Onsager's bound for 8 line charges in a round harmonic trap

8 classical line charges (or point vortices) move in a plane, each of charge q = 1. A pair at distance r has the energy −qq′ ln r, and the trap gives each particle ρ²/2, where ρ is its distance from the centre. A charge 30 of the same sign is fixed at the centre. Enclose the lowest energy E₀.

Bounds are rounded outwards (lower ones down, upper ones up). Gaps come from the printed bounds.

Onsager's idea is to smear each charge over a disc of radius a. By Newton's theorem that can only lower the repulsions, and it adds the self-energy q²(1/8 − ½ ln a). The result is a charged fluid, whose energy is convex in its density, so it can't lie below the fluid's equilibrium.

The fluid. A layer that encloses the charge y balances at ρ² = y, and adds (y/2)(1 − ln y) per unit charge, whose integral is y²(3/8 − ¼ ln y). Here y runs from 30 to 38, so ρ runs from 5.4772 to 6.1644 and the energy is −343.90.

Smearing also raises a particle's trap energy by (1/4)qa². The two costs are least at a² = q, when the disc has the fluid's density, and then total q²(3/8 − ½ ln a). So a = 1, and with the unrounded a each particle costs 0.375. Subtracting 3.00 gives E₀ ≥ −346.90.

The best of 300 numerical descents gives −346.90 ≤ E₀ ≤ −344.86. Its particles lie at these ρ:
fluid | crystal | 2a | median distance to the nearest particle
5.48–6.16 | 8 at 5.79 | 2.00 | 4.43

No two discs overlap in it, so the whole gap is the smeared crystal's energy above the fluid's. Relative to Σq² = 8, the gap is 26%. Other shapes, each at its best size, do no better:
smearing | lower bound | gap
hollow rings | −347.29 | 30%
Gaussian clouds | −347.06 | 28%